Raising a lower bound with T1 and T2 operators, a few at a time: one C–C σ bond and one C–H σ bond of 1,4-cyclohexadiene with its C6–H14 bond stretched to 1.25 Å

1,4-cyclohexadiene (C₆H₈, SMILES C1=CCC=CC1, with its heavy atoms numbered from the left), with its C6–H14 bond stretched from 1.10 to 1.25 Å. Bond lengths in Å: C1–C6 1.50. We keep 4 electrons in 4 localized RHF/6-31G orbitals, and freeze the other 40. Filled in the mean field: 1 = σ(C1–C6), 2 = σ(C6–H14). Empty: 3 = σ*(C6–H14), 4 = σ*(C1–C6).

Let a_p and b_p remove an up and a down electron from orbital p, and E_pq = a_p†a_q + b_p†b_q. Then H = Σ h_pq E_pq + ½ Σ (pq|rs) (E_pq E_rs − δ_qr E_ps) is defined by these rounded integrals, with h_pq = h_qp and (pq|rs) = (qp|rs) = (rs|pq). Any others are set to zero. That can drop small repulsion integrals, apart from their mean field, which we add to h. With that and the rounding, this H is only a model of the active space. Energies are in millihartree.
h11 = −2199, h22 = −1962, h33 = −1319, h44 = −1223, h12 = −128, h13 = −47, h14 = 147, h23 = −181, h24 = 54, h34 = 38
(11|11) = 698, (11|22) = 389, (11|33) = 406, (11|44) = 641, (22|22) = 616, (22|33) = 590, (22|44) = 397, (33|33) = 607, (33|44) = 417, (44|44) = 638
(12|12) = 17, (13|13) = 19, (14|14) = 154, (23|23) = 158, (24|24) = 18, (34|34) = 22
(11|12) = 12, (11|13) = 3, (11|14) = 6, (11|23) = 101, (11|24) = −28, (11|34) = −8, (22|12) = 24, (22|13) = 25, (22|14) = −83, (22|23) = −4, (22|24) = −8, (22|34) = −12, (33|12) = 17, (33|13) = 19, (33|14) = −96, (33|23) = −2, (33|24) = −4, (33|34) = −6, (44|12) = 8, (44|14) = 3, (44|23) = 108, (44|24) = −21, (44|34) = −3
(12|13) = 16, (12|14) = −10, (12|23) = 7, (12|24) = −14, (12|34) = −16, (13|14) = −5, (13|23) = −2, (13|24) = −14, (13|34) = −18, (14|23) = −43, (14|24) = −5, (14|34) = −4, (23|24) = −5, (23|34) = 5, (24|34) = 17

E₀ is the lowest energy of this finite-basis H for N↑ = 2 up and N↓ = 2 down electrons. Write u_p = a_p†a_p and d_p = b_p†b_p for the occupations. ⟨H⟩ is linear in the moments, the expectation values of normal-ordered products, which make up the reduced density matrices (RDMs). As H is real, we can take the state to be real, so that a product and its adjoint have the same moment. We also average every state over exchanging up and down, so that ⟨d1⟩ = ⟨u1⟩ and so on. Minimizing ⟨H⟩ over all values of the moments that meet a chosen set of necessary conditions is a semidefinite program, and gives a lower bound (the variational 2-RDM method, or bootstrap).

The N-representability conditions that we impose are:
- Sum rules: ⟨(N↑ − 2)X⟩ = ⟨(N↓ − 2)X⟩ = 0, where X is 1, a_p†a_q or b_p†b_q.
- The square O†O has ⟨O†O⟩ ≥ 0 for every real combination O of the operators in a chosen basis, so that their moment matrix ⟨A†B⟩ is positive semidefinite. It has a block for each way of changing N↑ and N↓, up to exchanging them: a†a (with b†b and 1), a†b, aa, ba, a†a†, a†b†, a and a†. Complete blocks give the P (pair), Q (hole pair) and G (particle–hole) conditions.

For a cubic operator O, the three-body terms cancel in the anticommutator {O†, O} = O†O + OO†, which we take as its square. So ⟨{O†, O}⟩ ≥ 0 is one more condition on the same moments (Erdahl). Cubic operators in the basis get blocks of their own, with entries ⟨{A†, B}⟩. The blocks are a†aa (with b†ba) and b†aa, which if complete give the T2 condition, and aaa and baa, which give T1.

This H is small enough to diagonalize, so we do that first. To make a trial state, we take the main kets of the exact lowest state, and optimize and round their amplitudes. This trial state, which we don't normalize, gives an upper bound. In its kets, pq creates the singlet pair a_p†b_q† + a_q†b_p†, and pp creates a_p†b_p†.
ψ = 1000|11 22⟩ − 116|11 33⟩ − 79|22 44⟩ − 12|12 34⟩ + 10|33 44⟩ + 9|14 23⟩ − 8|22 33⟩ − 7|11 44⟩ − 7|12 33⟩ − 6|12 44⟩ + 3|11 34⟩ + 2|22 34⟩ − |24 33⟩
Its energy is U ≈ −5519.585, and its correlation energy, counted from its first ket, is 34. The orbitals hold 1.99, 1.97, 0.03 and 0.01 electrons. By the gap we mean U minus the lower bound, and by a gain or loss a rise or fall of the lower bound. We also use E₀ to judge our progress and decide when to stop.

We start with every linear and quadratic operator in the basis. The bound is then −5520.594.

At each step we look for single operators or small groups that would rule out the current minimizer, and shortlist them, mainly by cheap estimates that use ψ. We try each candidate by solving again, and keep the one that raises the bound most per operator. Those that we show or work through are picked afterwards: the winner, and a sample that favours large gains and violations. Choices are made before rounding, and ties or very near ties are broken arbitrarily. Gains, losses and computed bounds follow from the rounded gaps, so a very small gain or loss shows as zero. Moments, matrix entries, weights and other diagnostics are each rounded from unrounded values, so they can disagree in the last digits, or show as zero when small. Numbers are computed in floating point unless they are called proved. Proved bounds are rounded outwards, and the windows between them come from the printed numbers, as do percentages. By the minimizer we mean the optimal moments, taken near their analytic centre if they aren't unique.

The dual solution is a certificate: it writes ⟨H⟩ as the bound plus nonnegative terms, such as weighted squares. A term's slack is its value in ψ, so the slacks add up to the gap and show where the bound, or ψ, falls short. In a tight certificate, an operator's square can therefore have a large weight only if the operator nearly annihilates ψ. A certificate's split into squares isn't unique, so squares that we quote in different places can come from different splits. If a square averages to −v at the minimizer, forcing it up to zero should raise the bound by about kv²/2, where k is its stiffness. A new operator often gains more than that, since it allows other squares too. One extra solve gives the stiffness of every square: 1/k = gᵀ(∇²Φ)⁻¹g, where g is the gradient of that average with respect to the independent moments, and Φ = −μ Σ log det is the interior-point solver's barrier, summed over the blocks and scalar inequalities, at the central path's point with μ = gap/200.

Step 1. The gap is 1.009. We try 23 candidates, and show 10.
add | lowest eigenvector of the enlarged matrix | eigenvalue −v | eigenvector's square in ψ | k | kv²/2 | gain
a1†a3a2, b2†b1a3, b4†b3a3 | a1†a3a2 + 0.2 b4†b3a3 + 0.1 b2†b1a3 | −0.00076 | 0.00021 | 2100000 | 0.61 | 0.442
a2†a4a1, b1†b2a4, b3†b4a4 | a2†a4a1 + 0.2 b3†b4a4 + 0.1 b1†b2a4 | −0.00076 | 0.00021 | 2100000 | 0.61 | 0.442
a3†a4a1, b2†b1a1, b4†b3a1 | a3†a4a1 − 0.2 b2†b1a1 − 0.1 b4†b3a1 | −0.00074 | 0.00019 | 1900000 | 0.52 | 0.420
b3†a3a1, b3†a4a2, b4†a4a1 | 0.8 b4†a4a1 − 0.6 b3†a3a1 + 0.2 b3†a4a2 | −0.00081 | 0.00011 | 450000 | 0.15 | 0.316
b3†a4a2, b4†a4a1, b4†a3a2 | 0.8 b4†a4a1 + 0.6 b4†a3a2 + 0.2 b3†a4a2 | −0.00076 | 0.000081 | 2300000 | 0.66 | 0.480
b4†a4a1 | b4†a4a1 | −0.000037 | 0.00030 | 2000000 | 0.001 | 0.002
b3a3a1, b4a4a1, b4a3a2 | 0.8 b4a3a2 + 0.6 b4a4a1 − 0.2 b3a3a1 | −0.00076 | 0.000081 | 2300000 | 0.66 | 0.480
b3a3a1, b4a3a2, b3a4a2 | 0.8 b4a3a2 + 0.6 b3a4a2 − 0.2 b3a3a1 | −0.00081 | 0.00011 | 450000 | 0.15 | 0.316
b2a3a2 | b2a3a2 | −0.000036 | 0.00012 | 2000000 | 0.001 | 0.001
b4a3a2 | b4a3a2 | −0.000037 | 0.00030 | 2000000 | 0.001 | 0.002
We keep b3†a4a2, b4†a4a1 and b4†a3a2. Since b3†a4a2 takes an electron from the nearly empty σ*(C1–C6), and its adjoint puts an electron into the nearly full σ(C6–H14), both nearly annihilate ψ, and its square averages to only 0.019 there. The new certificate has b3†a4a2 in the square of b4†a4a1 + 0.85 b4†a3a2 + 0.21 b3†a4a2, with weight 554.

Step 2. The gap is 0.529. We try 30 candidates, and show 9.
The minimizer has ⟨u3⟩ = 0.0145 (0.0141 in ψ) and ⟨a1†b4†b2a3⟩ = 0.00042 (0.00013 in ψ; coefficient −56 in ⟨H⟩, counting every term with this moment). For A = b2a3a2 and B = b4a2a1,
⟨{A†, A}⟩ = 1 − 2⟨u2⟩ − ⟨u3⟩ + ⟨u2u3⟩ + ⟨u2d2⟩ + ⟨u2d3⟩ = −0.00020
⟨{A†, B}⟩ = −⟨a1†b4†b2a3⟩ = −0.00042, ⟨{B†, B}⟩ = 1 − ⟨u1⟩ − ⟨u2⟩ − ⟨u4⟩ + ⟨u1u2⟩ + ⟨u1d4⟩ + ⟨u2d4⟩ = 0.0003
So O = A + 0.6B has ⟨{O†, O}⟩ = −0.00060, against 0.000022 in ψ.
Adding b4a2a1 and b2a3a2 would give the enlarged matrix the lowest eigenvalue −0.00044, whose eigenvector's square has stiffness 1400000, which suggests a gain of 0.14. They gain 0.060, and separately they gain 0.000 and 0.025.
Other candidates:
add | eigenvector | −v | in ψ | k | kv²/2 | gain
b3†b1a3 | b3†b1a3 | −0.000024 | 0.00045 | 530000 | <0.001 | 0.000
b1†a4a3 | 0.9 b4†a3a2 − 0.4 b4†a4a1 − 0.006 b1†a4a3 + … | −0.000030 | 0.000063 | 9900000 | 0.004 | 0.006
b2†a2a1 | 0.7 b2†a2a1 − 0.6 b4†a4a1 − 0.4 b4†a3a2 − 0.06 b3†a4a2 | −0.00046 | 0.000010 | 590000 | 0.062 | 0.055
b2†a4a3 | b4†a3a2 + 0.3 b3†a4a2 + 0.2 b4†a4a1 − 0.03 b2†a4a3 | −0.00025 | 0.00020 | 670000 | 0.021 | 0.052
b3†a3a1 | 0.9 b3†a3a1 − 0.4 b4†a4a1 − 0.3 b3†a4a2 + 0.1 b4†a3a2 | −0.00068 | 0.00012 | 420000 | 0.10 | 0.102
b3†a4a3 | 0.9 b3†a4a3 + 0.3 b4†a4a1 + 0.3 b4†a3a2 + 0.08 b3†a4a2 | −0.00011 | 0.00014 | 690000 | 0.004 | 0.006
b4†a3a1, b4†a4a2 | b4†a4a2 − 0.2 b4†a3a1 + 0.1 b4†a4a1 + 0.1 b4†a3a2 + … | −0.00057 | 0.000066 | 420000 | 0.068 | 0.094
b4a3a1, b3a4a1, b4a4a2 | 0.8 b4a3a1 + 0.6 b3a4a1 − 0.3 b4a4a2 | −0.00073 | 0.00011 | 390000 | 0.10 | 0.117
We keep b3†a3a1, which takes two electrons from σ(C1–C6) and σ*(C6–H14) and puts one into σ*(C6–H14). The new certificate has b3†a3a1 in the square of b3†a3a1 − 0.57 b4†a4a1 − 0.31 b3†a4a2 + 0.06 b4†a3a2, with weight 177, and its cross terms with b3†a3a1 supply −21 of the coefficient −64 of ⟨a1†b4†b3a2⟩ in ⟨H⟩.

Step 3. The gap is 0.427. We try 31 candidates, and show 8.
Terms with most slack, taking at most one from each block: the square of u3 + d3 + 0.99 u2 − 2.02 + … with weight 192 has 0.09; the square of b4†a4a1 + 0.82 b4†a3a2 − 0.36 b3†a3a1 + 0.3 b3†a4a2 with weight 466 has 0.041.
(a) The minimizer has ⟨a2†b4†b2a4⟩ = −0.00054 (−0.00021 in ψ; coefficient 36 in ⟨H⟩). For A = b2†a2a1 and B = b4†a4a1,
⟨{A†, A}⟩ = ⟨u2⟩ + ⟨u1u2⟩ − ⟨u1d2⟩ − ⟨u2d2⟩ = 0.00010
⟨{A†, B}⟩ = −⟨a2†b4†b2a4⟩ = 0.00054, ⟨{B†, B}⟩ = ⟨u4⟩ + ⟨u1u4⟩ − ⟨u1d4⟩ − ⟨u4d4⟩ = 0.0005
So O = A − 0.7B has ⟨{O†, O}⟩ = −0.00041, against 0.000010 in ψ.
Adding b2†a2a1 would give eigenvalue −0.00033 and stiffness 580000, so we expect 0.032. It gains 0.069.
(b) The minimizer has ⟨u3⟩ = 0.0145 (0.0141 in ψ). For A = b3a2a1 and B = b2a4a2,
⟨{A†, A}⟩ = 1 − ⟨u1⟩ − ⟨u2⟩ − ⟨u3⟩ + ⟨u1u2⟩ + ⟨u1d3⟩ + ⟨u2d3⟩ = −0.00005
⟨{A†, B}⟩ = −⟨a1†b3†b2a4⟩ = 0.0021, ⟨{B†, B}⟩ = 1 − 2⟨u2⟩ − ⟨u4⟩ + ⟨u2u4⟩ + ⟨u2d2⟩ + ⟨u2d4⟩ = 0.019
So O = A − 0.1B has ⟨{O†, O}⟩ = −0.00028, against 0.000008 in ψ.
Adding b3a2a1 and b2a4a2 would give eigenvalue −0.00029 and stiffness 2200000, so we expect 0.093. They gain 0.066, and separately they gain 0.008 and 0.000.
(c) The minimizer has ⟨u3⟩ = 0.0145 (0.0141 in ψ). For A = b1a4a3 and B = b4a3a1,
⟨{A†, A}⟩ = 1 − ⟨u1⟩ − ⟨u3⟩ − ⟨u4⟩ + ⟨u1d3⟩ + ⟨u1d4⟩ + ⟨u3u4⟩ = −0.00007
⟨{A†, B}⟩ = −⟨a1†b4†b1a4⟩ = −0.00048, ⟨{B†, B}⟩ = 1 − ⟨u1⟩ − ⟨u3⟩ − ⟨u4⟩ + ⟨u1u3⟩ + ⟨u1d4⟩ + ⟨u3d4⟩ = 0.0009
So O = A + 0.4B has ⟨{O†, O}⟩ = −0.00031, against 0.000003 in ψ.
Adding b4a3a1 and b1a4a3 would give eigenvalue −0.00026 and stiffness 3600000, so we expect 0.12. They gain 0.087, and separately they gain 0.000 and 0.012.
Gains from other candidates: b2†b4a1 and b2†b1a4 → 0.019; b1†a2a1 → 0.013; b2†a4a2 → 0.002; b2†a4a3 → 0.074; b4†a3a1 → 0.004.
We keep b2†a4a3, which takes two electrons from σ*(C6–H14) and σ*(C1–C6) and puts one into σ(C6–H14).

Step 4. The gap is 0.353. We try 26 candidates, and show 7.
For A = b2†b4a1, B = b2†b1a4 and C = b1†b3a1,
⟨{A†, A}⟩ = ⟨u2⟩ − ⟨u1d2⟩ + ⟨u1d4⟩ − ⟨u2u4⟩ = 0.00002
⟨{A†, B}⟩ = ⟨a1†b4†b1a4⟩ = 0.00048, ⟨{B†, B}⟩ = ⟨u2⟩ − ⟨u1u2⟩ + ⟨u1d4⟩ − ⟨u2d4⟩ = 0.0011
⟨{A†, C}⟩ = −⟨a1†a4†a3a2⟩ = −0.00023, ⟨{B†, C}⟩ = 0, ⟨{C†, C}⟩ = ⟨u1⟩ − ⟨u1u3⟩ − ⟨u1d1⟩ + ⟨u1d3⟩ = 0.0005
So O = A − 0.4B + 0.3C has ⟨{O†, O}⟩ = −0.00028, against 0.00012 in ψ.
Adding b1†b3a1, b2†b4a1 and b2†b1a4 would give eigenvalue −0.00023 and stiffness 3700000, so we expect 0.10. They gain 0.051, though none of them helps alone.
Other candidates:
add | eigenvector | −v | in ψ | k | kv²/2 | gain
b1†a3a2, b3†a4a3 | 0.7 b3†a4a3 − 0.6 b1†a3a2 + 0.1 b4†a4a1 + 0.1 b4†a3a2 + … | −0.00038 | 0.000017 | 1300000 | 0.094 | 0.111
b1†a4a3 | 0.8 b3†a3a1 + 0.5 b4†a3a2 − 0.3 b4†a4a1 − 0.008 b1†a4a3 + … | −0.000044 | 0.000072 | 8100000 | 0.008 | 0.007
b2†a2a1 | 0.9 b2†a2a1 − 0.5 b4†a3a2 − 0.1 b4†a4a1 + 0.05 b3†a4a2 + … | −0.00033 | 0.000026 | 1500000 | 0.082 | 0.081
b2†a4a1 | 0.7 b2†a4a1 − 0.5 b4†a4a1 + 0.4 b3†a3a1 − 0.3 b4†a3a2 + … | −0.000063 | 0.000081 | 740000 | 0.001 | 0.003
b2†a3a2 | 0.9 b3†a3a1 − 0.3 b3†a4a2 − 0.3 b4†a4a1 + 0.2 b2†a3a2 + … | −0.000015 | 0.000048 | 4600000 | 0.001 | 0.002
b3a3a2, b1a4a3 | 0.8 b1a4a3 + 0.6 b3a3a2 | −0.00031 | 0.000045 | 2200000 | 0.11 | 0.078
We keep b2†a2a1, which takes two electrons from σ(C1–C6) and σ(C6–H14) and puts one into σ(C6–H14).

Step 5. The gap is 0.272. We try 23 candidates, and show 10.
Slack in each block or other part of the certificate, leaving out any that rounds to zero: a†a 0.156, a†b 0.015, aa 0.014, ba 0.011, a†a† 0.014, a†b† 0.033, b†aa 0.029.
Terms with most slack: the square of a1†a4 + b1†b4 − 0.89 u3 + 1.77 + … with weight 184 has 0.09; the square of b2†a2a1 − 0.79 b4†a3a2 − 0.3 b3†a3a1 − 0.23 b4†a4a1 + … with weight 312 has 0.021.
The minimizer has ⟨u3d4⟩ = 0.00092 (0.00068 in ψ). For A = b3†a4a3, B = b1†a4a1 and C = b4†a3a2,
⟨{A†, A}⟩ = ⟨u3⟩ + ⟨u3u4⟩ − ⟨u3d3⟩ − ⟨u3d4⟩ = 0.00006
⟨{A†, B}⟩ = −⟨a1†b3†b1a3⟩ = 0.00033, ⟨{B†, B}⟩ = ⟨u1⟩ + ⟨u1u4⟩ − ⟨u1d1⟩ − ⟨u1d4⟩ = 0.00044
⟨{A†, C}⟩ = ⟨a2†b3†b4a4⟩ = −0.00009, ⟨{B†, C}⟩ = 0, ⟨{C†, C}⟩ = ⟨u4⟩ + ⟨u2u3⟩ − ⟨u2d4⟩ − ⟨u3d4⟩ = 0.0001
So O = A − 0.6B + 0.3C has ⟨{O†, O}⟩ = −0.00022, against 0.000054 in ψ.
Adding b1†a4a1 and b3†a4a3 would give eigenvalue −0.00028 and stiffness 390000, so we expect 0.015. They gain 0.026, and separately they gain 0.001 and 0.012.
Other candidates:
add | eigenvector | −v | in ψ | k | kv²/2 | gain
b1†a4a1, b1†a3a2, b3†a4a3 | 0.6 b3†a4a3 − 0.4 b3†a3a1 − 0.4 b1†a4a1 + 0.4 b1†a3a2 + … | −0.00032 | 0.000057 | 390000 | 0.020 | 0.053
b1†a3a2 | 0.6 b1†a3a2 − 0.5 b3†a3a1 + 0.5 b2†a2a1 + 0.2 b3†a4a2 + … | −0.00020 | 0.000067 | 470000 | 0.009 | 0.014
b1†a4a2 | 0.7 b4†a4a1 − 0.6 b2†a2a1 + 0.4 b4†a3a2 + 0.04 b1†a4a2 + … | −0.000027 | 0.000028 | 8000000 | 0.003 | 0.008
b1†a4a3 | 0.6 b4†a3a2 + 0.5 b3†a3a1 − 0.4 b4†a4a1 − 0.008 b1†a4a3 + … | −0.000054 | 0.000090 | 7400000 | 0.011 | 0.014
b3†a4a1 | 0.6 b4†a4a1 + 0.6 b2†a2a1 − 0.4 b3†a4a1 + 0.3 b3†a4a2 + … | −0.000018 | 0.000041 | 1900000 | <0.001 | 0.002
b3†a3a2 | 0.7 b4†a3a2 − 0.6 b3†a3a1 + 0.2 b3†a4a2 + 0.2 b3†a3a2 + … | −0.000022 | 0.000022 | 2500000 | 0.001 | 0.004
b3†a4a3 | 0.7 b3†a4a3 + 0.4 b4†a4a1 + 0.4 b4†a3a2 − 0.4 b3†a3a1 + … | −0.00018 | 0.000085 | 520000 | 0.008 | 0.012
b4†a2a1 | 0.6 b4†a4a1 − 0.6 b2†a2a1 + 0.5 b4†a3a2 − 0.005 b4†a2a1 + … | −0.000021 | 0.000033 | 5600000 | 0.001 | 0.004
b4a2a1, b2a3a2 | 0.8 b2a3a2 + 0.6 b4a2a1 | −0.000062 | 0.000012 | 6100000 | 0.012 | 0.017
We keep b1†a4a1, b1†a3a2 and b3†a4a3.

Step 6. The gap is 0.219. We try 23 candidates, and show 10.
(a) The minimizer has ⟨u1a2†a4⟩ = 0.005 (0.000 in ψ; coefficient −72 in ⟨H⟩). For A = b4†a4a1, B = b2†a2a1, C = b3†a3a1 and D = b4†a2a1,
⟨{A†, A}⟩ = ⟨u4⟩ + ⟨u1u4⟩ − ⟨u1d4⟩ − ⟨u4d4⟩ = 0.000429
⟨{A†, B}⟩ = −⟨a2†b4†b2a4⟩ = 0.000248, ⟨{B†, B}⟩ = ⟨u2⟩ + ⟨u1u2⟩ − ⟨u1d2⟩ − ⟨u2d2⟩ = 0.000176
⟨{A†, C}⟩ = −⟨a3†b4†b3a4⟩ = −0.000652, ⟨{B†, C}⟩ = −⟨a2†b3†b2a3⟩ = −0.000348, ⟨{C†, C}⟩ = ⟨u3⟩ + ⟨u1u3⟩ − ⟨u1d3⟩ − ⟨u3d3⟩ = 0.00102
⟨{A†, D}⟩ = ⟨u1a2†a4⟩ − ⟨d4a2†a4⟩ = 0.0046, ⟨{B†, D}⟩ = ⟨a2†a4⟩ − ⟨d1a2†a4⟩ − ⟨d2a2†a4⟩ = −0.0047, ⟨{C†, D}⟩ = −⟨a2†b3†b4a3⟩ = 0, ⟨{D†, D}⟩ = ⟨u4⟩ + ⟨u1u2⟩ − ⟨u1d4⟩ − ⟨u2d4⟩ = 0.98
So O = A − 0.7B + 0.4C − 0.01D has ⟨{O†, O}⟩ = −0.000055, against 0.00012 in ψ.
Adding b4†a2a1 would give eigenvalue −0.000074 and stiffness 3600000, so we expect 0.010. It gains 0.019.
(b) The minimizer has ⟨a2†a3⟩ = −0.0007 (0.0000 in ψ; coefficient −724 in ⟨H⟩). For A = b2a3a2, B = b1a4a3 and C = b1a4a2,
⟨{A†, A}⟩ = 1 − 2⟨u2⟩ − ⟨u3⟩ + ⟨u2u3⟩ + ⟨u2d2⟩ + ⟨u2d3⟩ = 0.00005
⟨{A†, B}⟩ = −⟨a1†b4†b2a2⟩ = −0.00007, ⟨{B†, B}⟩ = 1 − ⟨u1⟩ − ⟨u3⟩ − ⟨u4⟩ + ⟨u1d3⟩ + ⟨u1d4⟩ + ⟨u3u4⟩ = 0.00011
⟨{A†, C}⟩ = ⟨a1†b4†b3a2⟩ = 0.00031, ⟨{B†, C}⟩ = −⟨a2†a3⟩ + ⟨d1a2†a3⟩ + ⟨u4a2†a3⟩ = 0.00010, ⟨{C†, C}⟩ = 1 − ⟨u1⟩ − ⟨u2⟩ − ⟨u4⟩ + ⟨u1d2⟩ + ⟨u1d4⟩ + ⟨u2u4⟩ = 0.0011
So O = A + 0.5B − 0.3C has ⟨{O†, O}⟩ = −0.00011, against 0.000083 in ψ.
Adding b2a3a2, b1a4a2 and b1a4a3 would give eigenvalue −0.000085 and stiffness 2000000, so we expect 0.007. They gain 0.008, though none of them helps alone.
Gains from other candidates: b1†a3a1 → 0.004; b1†a4a3 → 0.019; b2†a4a1 → 0.007; b2†a3a2 → 0.004; b3†a4a1 → 0.001; b4†a3a1 → 0.007; b4a2a1 and b2a3a2 → 0.004; b2a3a2 and b1a4a2 → 0.004.
We keep b4†a2a1, which takes two electrons from σ(C1–C6) and σ(C6–H14) and puts one into σ*(C1–C6).

Step 7. The gap is 0.200. We try 22 candidates, and show 8.
add | eigenvector | −v | in ψ | k | kv²/2 | gain
b1†a2a1, b1†a4a3 | 0.6 b1†a2a1 − 0.5 b3†a3a1 − 0.5 b4†a3a2 + 0.3 b2†a2a1 + … | −0.00012 | 0.000012 | 3600000 | 0.026 | 0.046
b1†a4a2 | 0.8 b1†a3a2 − 0.6 b1†a4a1 + 0.3 b3†a4a3 − 0.07 b1†a4a2 + … | −0.000054 | 0.0000052 | 17000000 | 0.025 | 0.032
b1†a4a2, b2†a3a1 | 0.9 b1†a4a1 − 0.4 b1†a3a2 + 0.2 b3†a4a3 + 0.1 b2†a3a1 + … | −0.00010 | 0.000026 | 4200000 | 0.021 | 0.052
b2†a4a1 | 0.7 b2†a4a1 + 0.5 b3†a3a1 + 0.3 b1†a3a2 − 0.2 b1†a4a1 + … | −0.000078 | 0.000029 | 510000 | 0.002 | 0.015
b2†a3a2 | 0.7 b1†a3a2 − 0.5 b1†a4a1 + 0.4 b2†a3a2 − 0.3 b4†a3a2 + … | −0.000048 | 0.000014 | 3000000 | 0.003 | 0.011
b3†a3a2 | 0.8 b1†a3a2 − 0.4 b3†a4a3 − 0.3 b3†a3a2 + 0.2 b3†a3a1 + … | −0.000034 | 0.000030 | 1600000 | 0.001 | 0.004
b4†a4a3 | 0.6 b4†a4a3 + 0.6 b4†a4a1 + 0.4 b4†a3a2 − 0.3 b1†a3a2 + … | −0.000086 | 0.0000065 | 360000 | 0.001 | 0.009
b2a3a2, b1a4a2 | b2a3a2 − 0.3 b1a4a2 | −0.000036 | 0.000040 | 5300000 | 0.003 | 0.004
We keep b1†a4a2, which takes two electrons from σ(C6–H14) and σ*(C1–C6) and puts one into σ(C1–C6). Since b1†a4a2 takes an electron from the nearly empty σ*(C1–C6), and its adjoint puts an electron into the nearly full σ(C6–H14), both nearly annihilate ψ, and its square averages to only 0.019 there. The new certificate has b1†a4a2 in the square of b1†a3a2 − 0.73 b1†a4a1 + 0.08 b4†a4a1 − 0.07 b1†a4a2 − 0.06 b4†a3a2 + …, with weight 700, and its cross terms with b1†a4a2 supply −6.2 of the coefficient −16 of ⟨a1†b3†b4a4⟩ in ⟨H⟩.

Step 8. The gap is 0.168. We try 22 candidates, and show 10.
Slack by part: a†a 0.097, a†b 0.011, ba 0.006, a†b† 0.028, b†aa 0.026.
Terms with most slack: the square of a1†a4 + b1†b4 − 0.5 a2†a3 − 0.66 + … with weight 339 has 0.048; the square of b3†a3a1 + 0.81 b4†a4a1 + 0.75 b4†a3a2 − 0.56 b2†a2a1 + … with weight 166 has 0.016; the square of a1†b4† − a4†b1† − 0.86 a2†b3† + 0.86 a3†b2† + … with weight 95 has 0.014.
(a) The minimizer has ⟨u4⟩ = 0.00720 (0.00699 in ψ). For A = b1a4a3 and B = b4a3a1,
⟨{A†, A}⟩ = 1 − ⟨u1⟩ − ⟨u3⟩ − ⟨u4⟩ + ⟨u1d3⟩ + ⟨u1d4⟩ + ⟨u3u4⟩ = 0.000103
⟨{A†, B}⟩ = −⟨a1†b4†b1a4⟩ = −0.000387, ⟨{B†, B}⟩ = 1 − ⟨u1⟩ − ⟨u3⟩ − ⟨u4⟩ + ⟨u1u3⟩ + ⟨u1d4⟩ + ⟨u3d4⟩ = 0.00101
So O = A + 0.4B has ⟨{O†, O}⟩ = −0.000045, against 0.0000027 in ψ.
Adding b4a3a1 and b1a4a3 would give eigenvalue −0.000039 and stiffness 5600000, so we expect 0.004. They gain 0.007, though neither helps alone.
(b) For A = b3†a4a3, B = b1†a4a1 and C = b2†a3a1,
⟨{A†, A}⟩ = ⟨u3⟩ + ⟨u3u4⟩ − ⟨u3d3⟩ − ⟨u3d4⟩ = 0.000115
⟨{A†, B}⟩ = −⟨a1†b3†b1a3⟩ = 0.000164, ⟨{B†, B}⟩ = ⟨u1⟩ + ⟨u1u4⟩ − ⟨u1d1⟩ − ⟨u1d4⟩ = 0.00035
⟨{A†, C}⟩ = ⟨a1†b3†b2a4⟩ = −0.00167, ⟨{B†, C}⟩ = −⟨a1†b3†b4a2⟩ = −0.00247, ⟨{C†, C}⟩ = ⟨u2⟩ + ⟨u1u3⟩ − ⟨u1d2⟩ − ⟨u2d3⟩ = 0.0193
So O = A + 0.6B + 0.16C has ⟨{O†, O}⟩ = −0.000077, against 0.000054 in ψ.
Adding b2†a3a1 would give eigenvalue −0.00012 and stiffness 1900000, so we expect 0.014. It gains 0.020.
Gains from other candidates: b1†a2a1, b1†a3a1 and b1†a4a3 → 0.050; b1†a4a3 → 0.015; b2†a4a1 → 0.006; b4†a3a1 → 0.006; b4†a4a2 → 0.007; b4†a4a3 → 0.002; b4a3a1 and b3a4a1 → 0.003; b2a3a2, b1a4a2 and b1a4a3 → 0.005.
We keep b2†a3a1, which takes two electrons from σ(C1–C6) and σ*(C6–H14) and puts one into σ(C6–H14).

Step 9. The gap is 0.148. We try 23 candidates, and show 8.
(a) The minimizer has ⟨d1a1†a3⟩ = 0.0007 (0.0000 in ψ; coefficient 12 in ⟨H⟩). For A = b3†a4a1, B = b3†a4a3, C = b1†a4a1 and D = b4†a4a2,
⟨{A†, A}⟩ = ⟨u3⟩ + ⟨u1u4⟩ − ⟨u1d3⟩ − ⟨u3d4⟩ = 0.00018
⟨{A†, B}⟩ = ⟨u4a1†a3⟩ − ⟨d3a1†a3⟩ = 0.000066, ⟨{B†, B}⟩ = ⟨u3⟩ + ⟨u3u4⟩ − ⟨u3d3⟩ − ⟨u3d4⟩ = 0.00014
⟨{A†, C}⟩ = ⟨a1†a3⟩ − ⟨d1a1†a3⟩ − ⟨d4a1†a3⟩ = −0.00014, ⟨{B†, C}⟩ = −⟨a1†b3†b1a3⟩ = 0.00019, ⟨{C†, C}⟩ = ⟨u1⟩ + ⟨u1u4⟩ − ⟨u1d1⟩ − ⟨u1d4⟩ = 0.00037
⟨{A†, D}⟩ = −⟨a1†b4†b3a2⟩ = −0.00034, ⟨{B†, D}⟩ = −⟨a2†b3†b4a3⟩ = 0, ⟨{C†, D}⟩ = −⟨a1†b2†b1a4⟩ = −0.00004, ⟨{D†, D}⟩ = ⟨u4⟩ + ⟨u2u4⟩ − ⟨u2d4⟩ − ⟨u4d4⟩ = 0.0010
So O = A − 0.9B + 0.7C + 0.3D has ⟨{O†, O}⟩ = −0.00021, against 0.00015 in ψ.
Adding b3†a4a1 and b4†a4a2 would give eigenvalue −0.00016 and stiffness 670000, so we expect 0.009. They gain 0.029, and separately they gain 0.009 and 0.003.
(b) For A = b1†a4a1, B = b1†a3a2 and C = b2†a4a2,
⟨{A†, A}⟩ = ⟨u1⟩ + ⟨u1u4⟩ − ⟨u1d1⟩ − ⟨u1d4⟩ = 0.00037
⟨{A†, B}⟩ = ⟨a1†a4†a3a2⟩ = 0.000139, ⟨{B†, B}⟩ = ⟨u1⟩ − ⟨u1d2⟩ − ⟨u1d3⟩ + ⟨u2u3⟩ = 0.00012
⟨{A†, C}⟩ = −⟨a1†b2†b1a2⟩ = −0.000632, ⟨{B†, C}⟩ = −⟨a1†b4†b3a2⟩ = −0.000343, ⟨{C†, C}⟩ = ⟨u2⟩ + ⟨u2u4⟩ − ⟨u2d2⟩ − ⟨u2d4⟩ = 0.00109
So O = A + B + 0.8C has ⟨{O†, O}⟩ = −0.000094, against 0.000019 in ψ.
Adding b2†a4a2 would give eigenvalue −0.000061 and stiffness 5100000, so we expect 0.009. It gains 0.021.
Gains from other candidates: b1†a3a1 → 0.003; b1†a4a3 → 0.009; b2†a3a2 → 0.006; b3†a4a1 → 0.009; b3†a3a2 → 0.006; b1a4a1, b3a4a1 and b2a4a2 → 0.002.
We keep b2†a4a2, which takes two electrons from σ(C6–H14) and σ*(C1–C6) and puts one into σ(C6–H14).

Step 10. The gap is 0.127. We try 23 candidates, and show 10.
add | eigenvector | −v | in ψ | k | kv²/2 | gain
b1†a2a1 | 0.6 b1†a4a1 + 0.5 b2†a2a1 + 0.4 b1†a2a1 − 0.3 b2†a4a2 + … | −0.000041 | 0.000048 | 810000 | 0.001 | 0.003
b3†a2a1 | 0.6 b2†a4a2 − 0.5 b1†a4a1 − 0.4 b2†a2a1 + 0.012 b3†a2a1 + … | −0.000038 | 0.0000083 | 25000000 | 0.018 | 0.017
b3†a4a1 | 0.7 b1†a4a1 + 0.6 b3†a4a1 − 0.4 b3†a4a3 − 0.2 b1†a3a2 + … | −0.00010 | 0.000038 | 990000 | 0.005 | 0.012
b3†a3a2 | 0.8 b1†a3a2 − 0.4 b3†a3a2 − 0.3 b3†a4a3 + 0.2 b2†a4a2 + … | −0.000089 | 0.000047 | 1100000 | 0.004 | 0.011
b3†a3a2, b4†a3a1 | 0.7 b3†a3a2 − 0.6 b1†a3a2 + 0.3 b3†a4a3 − 0.2 b3†a3a1 + … | −0.00015 | 0.000003 | 620000 | 0.007 | 0.016
b3†a3a2, b4†a3a1, b4†a4a3 | 0.6 b3†a3a2 + 0.5 b4†a4a3 − 0.4 b1†a3a2 + 0.2 b3†a4a3 + … | −0.00021 | 0.000001 | 830000 | 0.018 | 0.031
b4†a3a1 | 0.9 b1†a3a2 − 0.4 b4†a3a2 + 0.2 b2†a4a2 + 0.022 b4†a3a1 + … | −0.0000085 | 0.0000093 | 69000000 | 0.002 | 0.005
b4†a4a2 | 0.8 b1†a3a2 + 0.4 b1†a4a1 − 0.3 b3†a4a3 + 0.1 b4†a4a2 + … | −0.000017 | 0.000013 | 9300000 | 0.001 | 0.004
b4†a4a3 | 0.7 b4†a4a3 + 0.5 b4†a4a1 + 0.4 b4†a3a2 + 0.2 b3†a4a2 + … | −0.00010 | 0.000003 | 300000 | 0.002 | 0.003
b1a4a1, b3a4a1, b2a4a2 | 0.9 b1a4a1 − 0.4 b3a4a1 − 0.07 b2a4a2 | −0.000064 | 0.000052 | 1800000 | 0.004 | 0.004
We keep b3†a2a1, which takes two electrons from σ(C1–C6) and σ(C6–H14) and puts one into σ*(C6–H14).

Step 11. The gap is 0.110. We try 23 candidates, and show 7.
Slack by part: a†a 0.066, a†b 0.006, ba 0.010, a†b† 0.014, b†aa 0.014.
Terms with most slack: the square of a1†a4 + b1†b4 − 0.22 a2†a3 − 0.33 + … with weight 508 has 0.045.
add | eigenvector | −v | in ψ | k | kv²/2 | gain
b2†a4a1 | 0.8 b2†a4a1 + 0.5 b2†a4a2 + 0.3 b4†a4a1 − 0.2 b2†a3a1 + … | −0.000095 | 0.000010 | 1500000 | 0.007 | 0.016
b3†a4a1 | 0.7 b1†a4a1 + 0.6 b3†a4a1 − 0.4 b3†a4a3 − 0.2 b1†a3a2 + … | −0.000092 | 0.000040 | 1000000 | 0.004 | 0.012
b3†a3a2, b4†a3a1, b4†a4a3 | 0.6 b3†a3a2 + 0.5 b4†a4a3 − 0.4 b1†a3a2 + 0.2 b3†a4a3 + … | −0.00019 | 0.000003 | 840000 | 0.015 | 0.028
b4†a3a1 | 0.9 b1†a3a2 − 0.4 b4†a3a2 − 0.1 b1†a4a1 + 0.024 b4†a3a1 + … | −0.000010 | 0.000010 | 55000000 | 0.003 | 0.006
b4†a4a2 | 0.9 b1†a3a2 − 0.3 b3†a4a3 + 0.3 b1†a4a1 + 0.1 b4†a4a2 + … | −0.000020 | 0.000014 | 8900000 | 0.002 | 0.006
b4a3a1, b1a4a3 | 0.9 b1a4a3 + 0.4 b4a3a1 | −0.000020 | 0.0000020 | 6500000 | 0.001 | 0.003
b1a4a1, b3a4a1, b2a4a2 | 0.9 b1a4a1 − 0.4 b3a4a1 − 0.07 b2a4a2 | −0.000056 | 0.000048 | 1800000 | 0.003 | 0.004
We keep b2†a4a1, which takes two electrons from σ(C1–C6) and σ*(C1–C6) and puts one into σ(C6–H14). The new certificate has b2†a4a1 in the square of b2†a4a1 + 0.42 b2†a4a2 − 0.14 b2†a3a1 + 0.05 b4†a4a1 + …, with weight 294, and its cross terms with b2†a4a1 supply −30 of the coefficient −112 of ⟨d1a2†a4⟩ in ⟨H⟩.

Step 12. The gap is 0.094. We try 22 candidates, and show 9.
add | eigenvector | −v | in ψ | k | kv²/2 | gain
b1†a3a1 | 0.8 b1†a3a1 + 0.4 b4†a3a2 − 0.2 b3†a3a1 + 0.2 b4†a4a1 + … | −0.000065 | 0.0000008 | 990000 | 0.002 | 0.009
b2†a3a2 | 0.8 b2†a3a2 + 0.6 b2†a2a1 + 0.2 b2†a4a2 + 0.1 b3†a4a3 + … | −0.000051 | 0.0000046 | 570000 | 0.001 | 0.005
b3†a4a1 | 0.6 b1†a4a1 + 0.6 b3†a4a1 − 0.4 b2†a4a1 − 0.3 b3†a4a3 + … | −0.000095 | 0.000040 | 1400000 | 0.006 | 0.015
b3†a3a2 | 0.9 b1†a3a2 − 0.4 b3†a3a2 − 0.1 b4†a3a2 + 0.07 b2†a4a2 + … | −0.000054 | 0.000031 | 2000000 | 0.003 | 0.005
b4†a3a1 | 0.9 b1†a3a2 − 0.3 b4†a3a2 − 0.2 b1†a4a1 + 0.02 b4†a3a1 + … | −0.0000073 | 0.0000066 | 83000000 | 0.002 | 0.004
b4†a4a3 | 0.8 b4†a4a3 + 0.5 b4†a4a1 + 0.3 b4†a3a2 − 0.2 b3†a3a1 + … | −0.000090 | 0.0000024 | 570000 | 0.002 | 0.005
b4a2a1, b2a4a1, b4a3a2 | 0.8 b4a2a1 + 0.5 b2a4a1 + 0.3 b4a3a2 | −0.000024 | 0.000048 | 1400000 | <0.001 | 0.000
b4a3a1, b1a4a3 | 0.9 b1a4a3 + 0.4 b4a3a1 | −0.000016 | 0.0000020 | 9000000 | 0.001 | 0.001
b4a4a2, b1a4a3 | b1a4a3 + 0.09 b4a4a2 | −0.000011 | 0.0000063 | 7600000 | <0.001 | 0.000
We keep b3†a4a1, which takes two electrons from σ(C1–C6) and σ*(C1–C6) and puts one into σ*(C6–H14).

With 16 operators added, the bound is −5519.664 and the gap is 0.079. We stop here, because little is left to gain in this way.

To judge what completing one block would gain, we can add up kv²/2 over the negative eigenvectors that it would have at the last minimizer:
block | lowest eigenvalue | Σ kv²/2 | gain
a†aa | −0.00018 | 0.085 | 0.061
b†aa | −0.00012 | 0.020 | 0.028
aaa | 0 | 0 | 0.000
baa | −0.00012 | 0.020 | 0.028
Completing every cubic block would leave a gap of 0.018.

Call an orbital full if it holds over 1.5 electrons in ψ, empty if under 0.5, and otherwise half-full. This is what the bound loses when a whole class of operators is taken out of the basis, leaving aside the constant and any linear operators:
takes electrons from | puts them into | operators | loss
empty, full | full | 6 | 0.175
full, full | full | 1 | 0.015
empty, empty | full | 1 | 0.013
full, full | empty | 2 | 0.107
empty, full | empty | 5 | 0.100
empty, empty | empty | 1 | 0.012

A cheaper search takes the candidate with the highest score per operator at each step, without trying the others. Let −v be the lowest eigenvalue that the candidate's block would have at the minimizer, and s the average in ψ of that eigenvector's square. From the same start, each score picks up to 13 operators, and stops sooner if it finds no candidate that fits. These are its picks, and the gap after each:
By the violation v: b3†a3a1, b3†a4a2 and b4†a4a1 → 0.693; b4†a3a2 → 0.427; b2†a2a1 → 0.358; b2†a4a3 → 0.272; b1†a3a2 → 0.258; b3†a4a3 → 0.231; b1†a4a1 → 0.219; b2†a4a1 → 0.212; b4†a4a3 → 0.198; b4†a3a1 and b4†a4a2 → 0.153.
By the relative violation v/(v + s): b1†a2a1 and b4†a4a2 → 1.002; b3†a3a2 → 0.970; b4†a3a1 → 0.682; b3†a4a1 → 0.330; b1†a4a3 → 0.287; b2†a4a1 → 0.276; b4†a4a3 → 0.258; b2†a3a2 → 0.235; b3†a2a1 → 0.216; b1†a3a2 → 0.209; b1†a3a1 → 0.193; b3†a4a3 → 0.175.
By their product v²/(v + s): b3†a3a1, b3†a4a2 and b4†a4a1 → 0.693; b4†a3a2 → 0.427; b2†a2a1 → 0.358; b1†a2a1 and b3†a3a2 → 0.306; b1†a4a3 → 0.256; b1†a3a2 → 0.236; b4†a3a1 → 0.201; b3†a4a3 → 0.192; b2†a4a3 → 0.137; b4†a4a3 → 0.125.
By the estimate kv²/2, capped at gap × v/(v + s): b3†a4a1, b3†a3a2 and b4†a3a1 → 0.485; b4†a4a2 → 0.409; b4a4a1 and b2a4a3 → 0.327; b1†a4a3 → 0.278; b3a3a1 → 0.253; b2†a4a3 → 0.245; b3†a4a2 → 0.214; b4†a3a2 → 0.181; b2†a3a2 and b4†a4a3 → 0.144.
The search above left 0.127 after 13 operators.

The sum-of-squares certificate for the conditions that we chose, rounded to rational numbers and verified in exact arithmetic, proves E₀ ≥ −5519.664. These are some of its main squares:
weight | operator | slack
792 | a1†a4 + 0.31 b1†b4 − 0.15 a2†a3 − 0.11 b2†b3 + … | 0.027
528 | b3a3 + 0.22 b4a4 + 0.12 b2a2 + 0.03 b4a3 + … | 0.002
420 | a2†b2† + 0.17 a1†b2† + 0.17 a2†b1† + 0.11 a3†b3† + … | 0.004
572 | b1†a4a1 − 0.23 b3†a4a3 + 0.17 b3†a3a1 + 0.15 b2†a4a1 + … | 0.001
348 | b2†a4a2 − 0.31 b2†a3a1 − 0.3 b3†a4a3 + 0.21 b3†a3a1 + … | 0.002
209 | b4†a3a2 + 0.96 b4†a4a1 − 0.55 b3†a3a1 + 0.4 b3†a4a2 + … | 0.001
To see why b3a3 and b2a2 go together, note that b3a3|11 33⟩ = b2a2|11 22⟩. These kets have amplitudes −116 and 1000 in ψ, so they cancel in b3a3 + 0.12 b2a2. Its square averages to 0.00018 in ψ, against 0.013 for b3a3 alone.
Note that a2†b2†|11 33⟩ = a3†b3†|11 22⟩. These kets have amplitudes −116 and 1000 in ψ, so they cancel in a2†b2† + 0.12 a3†b3†. Its square averages to 0.00008 in ψ, against 0.013 for a2†b2† alone.

With the trial state, we have proved −5519.664 ≤ E₀ ≤ −5519.584, a window of 0.080, or 0.24% of ψ's correlation energy. Our earlier diagonalization gave E₀ ≈ −5519.603, so the lower bound is off by 0.061 and the upper by 0.019.